Bounds along a uniform stretch of BLi⁶⁺

Two electrons move in the continuum around fixed nuclei: B and Li are a distance R apart. In atomic units Ĥ = h₁ + h₂ + 1/r₁₂ + 15/R, with h = −∇²/2 − 5/r_B − 3/r_Li, and the last term of Ĥ is the Coulomb energy among the centres. A third electron is also added, with its own h and repulsions. The point group is C∞v, of whose rotations about the z axis only multiples of 45° are used to sort the states. Enclose the lowest singlet, triplet, doublet and quartet at R = 0.25, 0.4, 0.8, 1, 1.5 and 2.5, and the two-electron levels between those sizes.

Bounds are rounded outwards (lower ones down, upper ones up), with a²L rounded down and the tangents' coefficients up. Gaps come from the printed numbers.

Certified lower bounds on the lowest few levels of h are:

R | 1σ | 2σ | 3σ | 1π
0.25 | −23.812 | −8.938 | −6.853 | −7.612
0.4 | −20.438 | −9.822 | −6.271 | −7.207
0.8 | −16.376 | −9.943 | −5.316 | −6.193
1 | −15.552 | −9.351 | −5.026 | −5.789
1.5 | −14.513 | −7.954 | −5.040 | −5.056
2.5 | −13.704 | −6.526 | −4.668 | −4.306

The electrons' repulsion is positive, so filling those levels gives a lower bound, called bare. Bazley's bound restores part of the repulsion, by the Cauchy–Schwarz inequality 1/r₁₂ ≥ (Q r₁₂ Q)⁻¹ on a set Q of orbital pairs. Correlated Gaussians give the upper bound. If that lies below Bazley's bound ρ on the next level of the same symmetry (or a later one, if several are treated together), their residual, weighted by the inverse kinetic energy, gives a third lower bound (Temple and Lehmann). The lowest singlet has no node and so is totally symmetric, while for other spins the lower bounds are taken over every symmetry and Gaussians are tried in the likeliest. The leading configurations' weights are uncertified. These first tables omit the Coulomb energy among the centres, and give in brackets the gap to the upper bound as a share of the trial function's mean electron repulsion W.

R | lowest singlet found | W | bare | Bazley | ρ | best enclosure
0.25 | ¹Σ⁺ (1σ)² over 99% | 3.441 | −47.624 | −44.264 (6.1%) | −30.61 | [−44.0554808, −44.0554705] (0.00030%)
0.4 | ¹Σ⁺ (1σ)² 99% | 2.973 | −40.876 | −37.991 (7.3%) | −28.041 | [−37.7736588, −37.7736399] (0.00064%)
0.8 | ¹Σ⁺ (1σ)² 98% | 2.689 | −32.752 | −30.136 (9.4%) | −24.775 | [−29.8826844, −29.8826669] (0.00065%)
1 | ¹Σ⁺ (1σ)² 98% | 2.742 | −31.104 | −28.478 (11%) | −23.726 | [−28.1798868, −28.1798685] (0.00067%)
1.5 | ¹Σ⁺ (1σ)² 98% | 2.805 | −29.026 | −26.351 (11%) | −21.722 | [−26.0527793, −26.0527510] (0.0010%)
2.5 | ¹Σ⁺ (1σ)² 99% | 2.814 | −27.408 | −24.734 (11%) | −19.823 | [−24.4333468, −24.4333364] (0.00037%)

R | lowest triplet found | W | bare | Bazley | ρ | best enclosure
0.25 | ³Σ⁺ 1σ 2σ 99% | 1.696 | −32.750 | −31.018 (1.4%) | −29.44 | [−30.995337, −30.994406] (0.055%)
0.4 | ³Σ⁺ 1σ 2σ over 99% | 1.638 | −30.260 | −28.613 (2.0%) | −25.587 | [−28.579987, −28.579745] (0.015%)
0.8 | ³Σ⁺ 1σ 2σ over 99% | 1.223 | −26.319 | −25.090 (1.6%) | −20.677 | [−25.0702283, −25.0701669] (0.0050%)
1 | ³Σ⁺ 1σ 2σ over 99% | 1.041 | −24.903 | −23.868 (3.0%) | −19.59 | [−23.8372674, −23.8372086] (0.0056%)
1.5 | ³Σ⁺ 1σ 2σ over 99% | 0.715 | −22.467 | −21.743 (1.8%) | −18.544 | [−21.7303903, −21.7303352] (0.0077%)
2.5 | ³Σ⁺ 1σ 2σ over 99% | 0.408 | −20.230 | −19.823 (2.2%) | −17.46 | [−19.814139, −19.814016] (0.030%)

R | lowest doublet found | W | bare | Bazley | ρ | best enclosure
0.25 | ²Σ⁺ | 6.690 | −56.562 | −49.672 (4.1%) | −48.67 | [−49.561, −49.395] (2.5%)
0.4 | ²Σ⁺ | 6.326 | −50.698 | −44.324 (5.3%) | −42.03 | [−44.0293, −43.9918] (0.59%)
0.8 | ²Σ⁺ | 5.273 | −42.695 | −37.494 (6.2%) | −33.48 | [−37.17208, −37.16496] (0.14%)
1 | ²Σ⁺ | 4.876 | −40.455 | −35.712 (7.7%) | −31.6 | [−35.34222, −35.33821] (0.082%)
1.5 | ²Σ⁺ | 4.213 | −36.980 | −32.866 (7.4%) | −29.41 | [−32.55793, −32.55604] (0.045%)
2.5 | ²Σ⁺ | 3.626 | −33.934 | −30.449 (8.5%) | −27.663 | [−30.139907, −30.139238] (0.018%)

R | lowest quartet found | W | bare | Bazley | ρ | best enclosure
0.25 | ⁴Π | 4.221 | −40.362 | −35.913 (1.3%) | −34.65 | [−35.913, −35.860] (1.3%)
0.4 | ⁴Π | 4.062 | −37.467 | −33.234 (1.6%) | −30.71 | [−33.2015, −33.1696] (0.79%)
0.8 | ⁴Π | 3.292 | −32.512 | −29.116 (1.9%) | −27.236 | [−29.0744, −29.0519] (0.68%)
1 | ⁴Π | 2.959 | −30.692 | −27.657 (2.6%) | −26.04 | [−27.657, −27.580] (2.6%)
1.5 | ⁴Π | 2.359 | −27.523 | −25.082 (2.1%) | −23.918 | [−25.0667, −25.0332] (1.4%)
2.5 | ⁴Σ⁺ | 1.834 | −24.898 | −23.024 (2.2%) | −22.617 | [−23.024, −22.9842] (2.2%)

The other symmetries are above −24.982 at R = 1.5 and above −22.704 at 2.5, so ⁴Π and ⁴Σ⁺ cross between those sizes.

R | triplet − singlet with Bazley's bounds | with the best
0.25 | [13.0374705, 13.269594] | [13.0601335, 13.0610748]
0.4 | [9.1606399, 9.411255] | [9.1936529, 9.1939138]
0.8 | [4.7926669, 5.0658331] | [4.8124386, 4.8125175]
1 | [4.3118685, 4.6407914] | [4.3426011, 4.3426782]
1.5 | [4.3097510, 4.6206648] | [4.3223607, 4.3224441]
2.5 | [4.6103364, 4.919984] | [4.6191974, 4.6193308]

Scaling lengths by R turns R²Ĥ into a kinetic energy plus R times a fixed potential, so for the total energy R²E is concave. At each size a, adding the centres' unrounded energy gives totals L ≤ E ≤ U. Chords of a²L bound R²E from below, and the trial function, of kinetic energy T, gives the tangent a²T + a(U − T)R from above. U is raised by 0.0001, which covers the rounding of T for R ≥ a/2.

a | singlet [L, U] | T | a²L | tangent | halfway to the next size
0.25 | [15.9445, 15.9447] | 31.0459 | 0.9965 | 1.9404 − 3.7753R | E(0.325) ∈ [4.5, 6.7]
0.4 | [−0.2737, −0.2735] | 24.5063 | −0.0438 | 3.9211 − 9.9119R | E(0.6) ∈ [−10.0, −5.6]
0.8 | [−11.1327, −11.1325] | 21.2292 | −7.1250 | 13.5867 − 25.8893R | E(0.9) ∈ [−12.54, −11.99]
1 | [−13.1799, −13.1797] | 21.5299 | −13.1799 | 21.5299 − 34.7096R | E(1.25) ∈ [−15.8, −13.9]
1.5 | [−16.0528, −16.0526] | 21.9500 | −36.1188 | 49.3875 − 57.0039R | E(2) ∈ [−19.0, −16.1]
2.5 | [−18.4334, −18.4332] | 22.0236 | −115.2088 | 137.6475 − 101.1420R | —

a | triplet [L, U] | T | a²L | tangent | halfway to the next size
0.25 | [29.0046, 29.0057] | 25.6014 | 1.8127 | 1.6001 + 0.8511R | E(0.325) ∈ [15.3, 17.8]
0.4 | [8.9200, 8.9204] | 23.7069 | 1.4272 | 3.7932 − 5.9146R | E(0.6) ∈ [−3.7, 0.3]
0.8 | [−6.3203, −6.3200] | 19.5972 | −4.0450 | 12.5423 − 20.7337R | E(0.9) ∈ [−7.96, −7.55]
1 | [−8.8373, −8.8371] | 18.3155 | −8.8373 | 18.3155 − 27.1526R | E(1.25) ∈ [−11.3, −10.0]
1.5 | [−11.7304, −11.7302] | 17.0515 | −26.3934 | 38.3659 − 43.1725R | E(2) ∈ [−14.1, −11.9]
2.5 | [−13.8142, −13.8139] | 16.9535 | −86.3388 | 105.9594 − 76.9185R | —